Density-matrix bounds for chloroethylene (H₂CCHCl) as the C1–C2 bond stretches, (8e, 7o)

The model geometry is planar Cs, with these bond lengths in Å: C1–C2 1.32; C2–Cl 1.72; C1–H1 1.08; C1–H2 1.08; C2–H3 1.08. Angles: Cl–C2–C1 123°, H1–C1–C2 120°, H2–C1–C2 122°, H3–C2–C1 124°. Dihedral: H1–C1–C2–Cl 180°. From there C1–C2 is set to r = 1.1, 1.32, 1.6, 1.9, 2.2, 2.6 and 3.3 Å, the pieces moving rigidly. At each point H is the Coulomb Hamiltonian of 8 electrons in the 7 natural orbitals of a ¹A′ CASSCF/def2-SVP solution, with 12 inner orbitals (11 a′, 1 a″) kept full. This finite model is defined by its integrals in double precision, and its lower bounds say nothing about the continuum.

Orbitals at 1.32 Å (Cs labels; main atomic weights):
1 (a″): Cl 3pπ
2 (a′): σ(C1–C2); C1 2p 33%, C2 2s 32%, C2 2p 16%
3 (a′): σ(C2–H3); C2 2p 51%, H3 1s 35%
4 (a″): π(C1–C2); C1 2p 50%, C2 2p 49%
5 (a″): π*(C1–C2); C1 2p 49%, C2 2p 48%
6 (a′): σ*(C2–H3); H3 1s 44%, C2 2s 34%
7 (a′): σ*(C1–C2); C2 2p 35%, C1 2p 22%, C1 2s 21%

E(r) is H's lowest singlet eigenvalue, in millihartree (mEh) from −536.746 hartree. The correlation energy will mean its depth below the restricted Hartree–Fock solution of H that is reached from Φ, the closed-shell determinant of these orbitals with most weight in that state. How do the lower bounds hold up along this path, and do MP2 or coupled cluster fall below them?

Energy bounds are rounded outwards (lower ones down, upper ones up), and MP2, CCSD and CCSD(T) energies towards E. The bounds' gaps, and the percentages that follow, come from the printed numbers.

⟨H⟩ is linear in the one- and two-electron density matrices (the moments), so its minimum under conditions that every state obeys is a lower bound, here certified in interval arithmetic. The minimizing moments are called the optimum. With annihilators a, occupations n = a†a and their total N, ⟨B†B⟩ ≥ 0 for any linear combination B of monomials aa (D), a†a† (Q) or a†a (G). For aaa (T1) or a†aa (T2), the three-electron terms cancel in ⟨B†B + BB†⟩ ≥ 0. The moments are spin-invariant, and obey the sum rules ⟨X(N − 8)⟩ = ⟨XS_z⟩ = 0 for X = 1 or a†a.

Full CI gives the trial state Ψ (¹A′), which is numerically exact, so the gaps below are the lower bounds' own slack.
r | natural occupations | weight of Φ | correlation energy | E ≤
1.1 Å | 2.00 1.99 1.98 1.96 0.04 0.02 0.01 | 0.97 | 58.3 | 34.345
1.32 Å | 2.00 1.98 1.98 1.93 0.07 0.02 0.02 | 0.95 | 75.4 | −75.638
1.6 Å | 2.00 1.98 1.96 1.85 0.15 0.04 0.02 | 0.90 | 104 | −35.326
1.9 Å | 2.00 1.98 1.92 1.70 0.30 0.08 0.02 | 0.81 | 143 | 47.303
2.2 Å | 2.00 1.98 1.83 1.49 0.51 0.17 0.02 | 0.67 | 188 | 112.918
2.6 Å | 2.00 1.98 1.60 1.22 0.78 0.41 0.02 | 0.46 | 219 | 160.085
3.3 Å | 2.00 1.98 1.23 1.05 0.95 0.77 0.02 | 0.26 | 229 | 181.174

Lower bounds, with each gap as a share of the correlation energy:
r | DQ | DQG | DQG+T1 | DQG+T1+T2
1.1 Å | −111.9 (251%) | 30.33 (6.9%) | 33.749 (1.0%) | 34.285 (0.10%)
1.32 Å | −270.1 (258%) | −80.87 (6.9%) | −76.621 (1.3%) | −75.768 (0.17%)
1.6 Å | −302 (256%) | −42.77 (7.2%) | −37.103 (1.7%) | −35.659 (0.32%)
1.9 Å | −320 (257%) | 37.16 (7.1%) | 44.63 (1.9%) | 46.624 (0.47%)
2.2 Å | −365 (254%) | 102.78 (5.4%) | 110.08 (1.5%) | 112.095 (0.44%)
2.6 Å | −436 (272%) | 151.47 (3.9%) | 158.119 (0.90%) | 159.628 (0.21%)
3.3 Å | −526 (309%) | 177.23 (1.7%) | 180.410 (0.33%) | 181.082 (0.040%)
mean seconds | 0.1 | 0.3 | 0.5 | 3.0

Next is the DQG optimum, uncertified. An eigenvalue is the least value of a condition's mean square over B with coefficients of norm 1 (– if above −10⁻⁵).
r | DQG gap | largest difference from Ψ's occupations | T1 eigenvalue | T2 eigenvalue | gap closed by T1
1.1 Å | 4.015 | 0.0037 | −0.0024 | −0.0042 | 85%
1.32 Å | 5.232 | 0.0067 | −0.0035 | −0.0054 | 81%
1.6 Å | 7.444 | 0.012 | −0.0061 | −0.0094 | 76%
1.9 Å | 10.143 | 0.0081 | −0.011 | −0.019 | 74%
2.2 Å | 10.138 | 0.030 | −0.014 | −0.025 | 72%
2.6 Å | 8.615 | 0.032 | −0.036 | −0.061 | 77%
3.3 Å | 3.944 | 0.050 | −0.054 | −0.092 | 81%

At 1.32 Å, Ψ has the leading weights |2222000⟩ 0.948, |2220200⟩ 0.029, |2121101⟩ 0.0041 (digits are occupations of that point's natural orbitals, in order). The DQG optimum violates T2, for example on orbitals 2 [σ(C1–C2)], 3 [σ(C2–H3)], 5 [π*(C1–C2)], 6 [σ*(C2–H3)] and 7 [σ*(C1–C2)]. Take B₁ = a†₅↓a₇↑a₂↑ and B₂ = a†₅↓a₆↑a₃↑ (braces are anticommutators).
rounded mean of | Ψ | DQG
{B₁†, B₁} = n₂↑(1−n₅↓)n₇↑ + (1−n₂↑)n₅↓(1−n₇↑) = n₅↓ − n₂↑n₅↓ + n₂↑n₇↑ − n₅↓n₇↑ | 0.0042 | 0.0051
{B₂†, B₂} = n₃↑(1−n₅↓)n₆↑ + (1−n₃↑)n₅↓(1−n₆↑) | 0.0034 | 0.0010
{B₁†, B₂} = [(1−n₅↓) + n₅↓]a†₂↑a†₇↑a₆↑a₃↑ = a†₂↑a†₇↑a₆↑a₃↑ | 0.0033 | 0.0036
In the last column the cross term's size exceeds the Cauchy–Schwarz limit √(0.0051×0.0010) = 0.0023. For B = B₁ − 2B₂, ⟨B†B + BB†⟩ = 0.0051 + 4×0.0010 − 4×0.0036 = −0.0053, against 0.0046 in Ψ. Alone, this 2×2 block gives E ≥ −80.72, closing 2.9% of the gap.

That optimum also violates T1, for example on orbitals 3 [σ(C2–H3)], 6 [σ*(C2–H3)] and 7 [σ*(C1–C2)]. Take B₁ = a₇↓a₇↑a₃↑ and B₂ = a₇↑a₆↓a₃↑.
rounded mean of | Ψ | DQG
{B₁†, B₁} = n₃↑n₇↑n₇↓ + (1−n₃↑)(1−n₇↑)(1−n₇↓) = 1 − n₃↑ − n₇↑ − n₇↓ + n₃↑n₇↑ + n₃↑n₇↓ + n₇↑n₇↓ | 0.0065 | 0.0055
{B₂†, B₂} = n₃↑n₆↓n₇↑ + (1−n₃↑)(1−n₆↓)(1−n₇↑) | 0.0014 | 0.0001
{B₁†, B₂} = −[n₃↑n₇↑ − (1−n₃↑)(1−n₇↑)]a†₇↓a₆↓ = (1 − n₃↑ − n₇↑)a†₇↓a₆↓ | −0.0027 | −0.0026
In the last column the cross term's size exceeds the Cauchy–Schwarz limit √(0.0055×0.0001) = 0.0007. For B = B₁ + 2B₂, ⟨B†B + BB†⟩ = 0.0055 + 4×0.0001 − 4×0.0026 = −0.0045, against 0.0013 in Ψ. Alone, this 2×2 block gives E ≥ −80.81, closing 1.1% of the gap.

At 1.9 Å, where the DQG gap is largest in mEh, Ψ has the leading weights |2222000⟩ 0.809, |2220200⟩ 0.126, |2211110⟩ 0.029. The DQG optimum violates T1, for example on orbitals 3 [σ(C1–C2)], 4 [π(C1–C2)], 5 [π*(C1–C2)] and 6 [σ*(C1–C2)]. Take B₁ = a₆↓a₆↑a₃↑ and B₂ = a₆↑a₅↑a₄↓.
rounded mean of | Ψ | DQG
{B₁†, B₁} = n₃↑n₆↑n₆↓ + (1−n₃↑)(1−n₆↑)(1−n₆↓) = 1 − n₃↑ − n₆↑ − n₆↓ + n₃↑n₆↑ + n₃↑n₆↓ + n₆↑n₆↓ | 0.0016 | 0.0001
{B₂†, B₂} = n₄↓n₅↑n₆↑ + (1−n₄↓)(1−n₅↑)(1−n₆↑) | 0.0017 | −0.0003
{B₁†, B₂} = −[n₆↑ + (1−n₆↑)]a†₃↑a†₆↓a₅↑a₄↓ = −a†₃↑a†₆↓a₅↑a₄↓ | −0.0008 | −0.0035
The last column's −0.0003 for B₂ is already impossible, and the cross term makes it worse. For B = B₁ + B₂, ⟨B†B + BB†⟩ = 0.0001 − 0.0003 − 2×0.0035 = −0.0072, against 0.0017 in Ψ. Alone, this 2×2 block gives E ≥ 37.52, closing 3.5% of the gap.

That optimum also violates T2, for example on orbitals 3 [σ(C1–C2)], 4 [π(C1–C2)], 5 [π*(C1–C2)] and 6 [σ*(C1–C2)]. Take B₁ = a†₆↓a₅↓a₅↑ and B₂ = a†₃↓a₅↓a₄↑.
rounded mean of | Ψ | DQG
{B₁†, B₁} = n₅↑n₅↓(1−n₆↓) + (1−n₅↑)(1−n₅↓)n₆↓ = n₆↓ + n₅↑n₅↓ − n₅↑n₆↓ − n₅↓n₆↓ | 0.1456 | 0.1507
{B₂†, B₂} = (1−n₃↓)n₄↑n₅↓ + n₃↓(1−n₄↑)(1−n₅↓) | 0.0027 | −0.0007
{B₁†, B₂} = [n₅↓ + (1−n₅↓)]a†₃↓a†₅↑a₆↓a₄↑ = a†₃↓a†₅↑a₆↓a₄↑ | −0.0101 | −0.0203
The last column's −0.0007 for B₂ is already impossible, and the cross term makes it worse. For B = B₁ + 5B₂, ⟨B†B + BB†⟩ = 0.1507 − 25×0.0007 − 10×0.0203 = −0.0698, against 0.1121 in Ψ. Alone, this 2×2 block gives E ≥ 37.42, closing 2.6% of the gap.

At 3.3 Å, Ψ has the leading weights |2222000⟩ 0.264, |2220200⟩ 0.229, |2211110⟩ 0.227. The DQG optimum violates T2, for example on orbitals 3 [σ(C1–C2)], 4 [π(C1–C2)], 5 [π*(C1–C2)] and 6 [σ*(C1–C2)]. Take B₁ = a†₄↓a₅↑a₃↑ and B₂ = a†₃↓a₆↑a₃↑.
rounded mean of | Ψ | DQG
{B₁†, B₁} = n₃↑(1−n₄↓)n₅↑ + (1−n₃↑)n₄↓(1−n₅↑) = n₄↓ − n₃↑n₄↓ + n₃↑n₅↑ − n₄↓n₅↑ | 0.374 | 0.466
{B₂†, B₂} = n₃↑(1−n₃↓)n₆↑ + (1−n₃↑)n₃↓(1−n₆↑) | 0.153 | 0.025
{B₁†, B₂} = −[n₃↑ + (1−n₃↑)]a†₃↓a†₅↑a₆↑a₄↓ = −a†₃↓a†₅↑a₆↑a₄↓ | 0.237 | 0.172
In the last column the cross term's size exceeds the Cauchy–Schwarz limit √(0.466×0.025) = 0.108. For B = B₁ − 2B₂, ⟨B†B + BB†⟩ = 0.466 + 4×0.025 − 4×0.172 = −0.122, against 0.038 in Ψ. Alone, this 2×2 block, the better of two tried, gives E ≥ 177.49, closing 6.6% of the gap.

MP2, CCSD (iterated from the CISD amplitudes) and CCSD(T) are floating-point values for the same H, on the restricted Hartree–Fock solution that Φ relaxes to. A value below a lower bound is marked with the first rung that shows it. A – means that the method was not run, the reference being too poor, or did not converge. Unmarked values lie above E.
r | HOMO–LUMO gap (hartree) | MP2 | CCSD | CCSD(T)
1.1 Å | 0.82 | 48.2 | 34.483 | 34.418
1.32 Å | 0.64 | −57.5 | −75.32 | −75.440
1.6 Å | 0.47 | −10.9 | −34.40 | −34.63
1.9 Å | 0.36 | 78.9 | 49.6 | 48.99
2.2 Å | 0.30 | 170.1 | 117.4 | 106.2 < DQG+T1
2.6 Å | 0.29 | 345.3 | 184.3 | 117.6 < DQG
3.3 Å | 0.34 | 388.3 | – | –
CCSD(T) is below this H's exact energy at 2.2 Å and 2.6 Å, at 2.6 Å by at least 159.628 − 117.6 = 42.028 mEh (19% of the correlation energy).

One point's lower bound and another's upper bound enclose E(3.3 Å) − E(1.32 Å), which the trial energies put at 256.812.
conditions | at least | at most | width over that
DQG | 177.23 − (−75.638) = 252.868 | 181.174 − (−80.87) = 262.044 | 3.6%
DQG+T1 | 180.410 − (−75.638) = 256.048 | 181.174 − (−76.621) = 257.795 | 0.68%
DQG+T1+T2 | 181.082 − (−75.638) = 256.72 | 181.174 − (−75.768) = 256.942 | 0.086%
DQG proves that 1.32 Å is the lowest of these points in this orbital space, whereas DQ cannot rule out 1.1 Å, 1.6 Å, 1.9 Å, 2.2 Å, 2.6 Å or 3.3 Å.